Power iteration with two-sided bounds for Rydberg atoms with blockade on a graph of seven sites and 15 bonds

The bonds ⟨ij⟩ are 1–2, 1–3, 1–4, 1–5, 1–6, 2–5, 2–6, 2–7, 3–5, 3–6, 3–7, 4–5, 4–6, 4–7, 5–6. Each atom is 0 or 1 (excited, at energy δ), and bonded atoms are never both excited. Each allowed flip has amplitude −g. Enclose the lowest eigenvalue E₀ for
  (a) g = 1; δ = 1
  (b) g = 1; δ = 2
  (c) g = 2 on sites 2, 3, 4 and 1 elsewhere; δ = 2 on sites 1, 5, 6 and −1 elsewhere
  (d) g = 2; δ = −1 on sites 2, 3, 4 and −2 elsewhere

Bounds are rounded outwards (lower ones down, upper ones up). Percentages come from the rounded numbers as printed.

(a) No off-diagonal element is positive, so by Perron–Frobenius some ground state is nonnegative and has every symmetry. Up to the site permutations (1 5 6), (1 5), (2 3) and (2 4), the amplitudes (with their weights) are ψ₁ on 0000000 (1), ψ₂ on 1000000 (3), ψ₃ on 0100000 (3), ψ₄ on 0000001 (1), ψ₅ on 1000001 (3), ψ₆ on 0110000 (3), ψ₇ on 0111000 (1). The weight w counts the configurations that share an amplitude. H is symmetric for the squared norm Σ wψ², and ⟨H⟩ = Σ wψ(Hψ)/Σ wψ². On the amplitudes, H acts as
  (Hψ)₁ = −3ψ₂ − 3ψ₃ − ψ₄
  (Hψ)₂ = −ψ₁ + ψ₂ − ψ₅
  (Hψ)₃ = −ψ₁ + ψ₃ − 2ψ₆
  (Hψ)₄ = −ψ₁ + ψ₄ − 3ψ₅
  (Hψ)₅ = −ψ₂ − ψ₄ + 2ψ₅
  (Hψ)₆ = −2ψ₃ + 2ψ₆ − ψ₇
  (Hψ)₇ = −3ψ₆ + 3ψ₇

For any positive ψ, E₀ lies between the least and the greatest ratio Hψ/ψ (Collatz–Wielandt), taken entry by entry. A well-chosen constant minus H amplifies the ground state. Apply 3 − H repeatedly, removing common factors. Each row gives valid bounds, rounded outwards, with the first entry that sets each, and the best are kept:
ψ | Hψ | least ratio | greatest ratio
(1, 1, 1, 1, 1, 1, 1) | (−7, −1, −2, −3, 0, −1, 0) | −7.0000 (ψ₁) | 0.0000 (ψ₅)
(10, 4, 5, 6, 3, 4, 3) | (−33, −9, −13, −13, −4, −5, −3) | −3.3000 (ψ₁) | −1.0000 (ψ₇)
(63, 21, 28, 31, 13, 17, 12) | (−178, −55, −69, −71, −26, −34, −15) | −2.8254 (ψ₁) | −1.2500 (ψ₇)
(367, 118, 153, 164, 65, 85, 51) | (−977, −314, −384, −398, −152, −187, −102) | −2.6622 (ψ₁) | −2.0000 (ψ₇)
The last ψ has ⟨H⟩ = −793770/310535 ≤ −2.5561.

Hence −2.6622 ≤ E₀ ≤ −2.5561, a gap of 4.2% of the trial energy's depth below the best unsymmetrized configuration (at 0). Numerically (uncertified) E₀ ≈ −2.5640, so the lower bound has 93% of the slack.

(b) Now
  (Hψ)₁ = −3ψ₂ − 3ψ₃ − ψ₄
  (Hψ)₂ = −ψ₁ + 2ψ₂ − ψ₅
  (Hψ)₃ = −ψ₁ + 2ψ₃ − 2ψ₆
  (Hψ)₄ = −ψ₁ + 2ψ₄ − 3ψ₅
  (Hψ)₅ = −ψ₂ − ψ₄ + 4ψ₅
  (Hψ)₆ = −2ψ₃ + 4ψ₆ − ψ₇
  (Hψ)₇ = −3ψ₆ + 6ψ₇

Apply 5 − H repeatedly:
ψ | Hψ | least ratio | greatest ratio
(1, 1, 1, 1, 1, 1, 1) | (−7, 0, −1, −2, 2, 1, 3) | −7.0000 (ψ₁) | 3.0000 (ψ₇)
(12, 5, 6, 7, 3, 4, 2) | (−40, −5, −8, −7, 0, 2, 0) | −3.3334 (ψ₁) | 0.5000 (ψ₆)
(100, 30, 38, 42, 15, 18, 10) | (−246, −55, −60, −61, −12, −14, 6) | −2.4600 (ψ₁) | 0.6000 (ψ₇)
(746, 205, 250, 271, 87, 104, 44) | (−1636, −423, −454, −465, −128, −128, −48) | −2.1931 (ψ₁) | −1.0909 (ψ₇)
The last ψ has ⟨H⟩ = −2022572/1000623 ≤ −2.0213.

Hence −2.1931 ≤ E₀ ≤ −2.0213, a gap of 8.5% of the trial energy's depth below the best unsymmetrized configuration (at 0). Numerically E₀ ≈ −2.0373, so the lower bound has 91% of the slack.

(c) Now
  (Hψ)₁ = −3ψ₂ − 6ψ₃ − ψ₄
  (Hψ)₂ = −ψ₁ + 2ψ₂ − ψ₅
  (Hψ)₃ = −2ψ₁ − ψ₃ − 4ψ₆
  (Hψ)₄ = −ψ₁ − ψ₄ − 3ψ₅
  (Hψ)₅ = −ψ₂ − ψ₄ + ψ₅
  (Hψ)₆ = −4ψ₃ − 2ψ₆ − 2ψ₇
  (Hψ)₇ = −6ψ₆ − 3ψ₇

Apply 2 − H repeatedly:
ψ | Hψ | least ratio | greatest ratio
(1, 1, 1, 1, 1, 1, 1) | (−10, 0, −7, −5, −1, −8, −9) | −10.0000 (ψ₁) | 0.0000 (ψ₂)
(12, 2, 9, 7, 3, 10, 11) | (−67, −11, −73, −28, −6, −78, −93) | −8.4546 (ψ₇) | −2.0000 (ψ₅)
(91, 15, 91, 42, 12, 98, 115) | (−633, −73, −665, −169, −45, −790, −933) | −8.1131 (ψ₇) | −3.7500 (ψ₅)
The last ψ has ⟨H⟩ = (−57603 − 3285 − 181545 − 7098 − 1620 − 232260 − 107295)/(8281 + 675 + 24843 + 1764 + 432 + 28812 + 13225) ≤ −7.5700.

Hence −8.1131 ≤ E₀ ≤ −7.5700, a gap of 12% of the trial energy's depth below the best unsymmetrized configuration (at −3). Numerically E₀ ≈ −7.7126, so the lower bound has 74% of the slack.

(d) Now
  (Hψ)₁ = −6ψ₂ − 6ψ₃ − 2ψ₄
  (Hψ)₂ = −2ψ₁ − 2ψ₂ − 2ψ₅
  (Hψ)₃ = −2ψ₁ − ψ₃ − 4ψ₆
  (Hψ)₄ = −2ψ₁ − 2ψ₄ − 6ψ₅
  (Hψ)₅ = −2ψ₂ − 2ψ₄ − 4ψ₅
  (Hψ)₆ = −4ψ₃ − 2ψ₆ − 2ψ₇
  (Hψ)₇ = −6ψ₆ − 3ψ₇

Apply 2 − H repeatedly:
ψ | Hψ | least ratio | greatest ratio
(1, 1, 1, 1, 1, 1, 1) | (−14, −6, −7, −10, −8, −8, −9) | −14.0000 (ψ₁) | −6.0000 (ψ₂)
(16, 8, 9, 12, 10, 10, 11) | (−126, −68, −81, −116, −80, −78, −93) | −9.6667 (ψ₄) | −7.8000 (ψ₆)
(158, 84, 99, 140, 100, 98, 115) | (−1378, −684, −807, −1196, −848, −822, −933) | −8.7216 (ψ₁) | −8.1130 (ψ₇)
The last ψ has ⟨H⟩ = (−217724 − 172368 − 239679 − 167440 − 254400 − 241668 − 107295)/(24964 + 21168 + 29403 + 19600 + 30000 + 28812 + 13225) ≤ −8.3780.

Hence −8.7216 ≤ E₀ ≤ −8.3780, a gap of 7.8% of the trial energy's depth below the best unsymmetrized configuration (at −4). Numerically E₀ ≈ −8.3884, so the lower bound has 97% of the slack.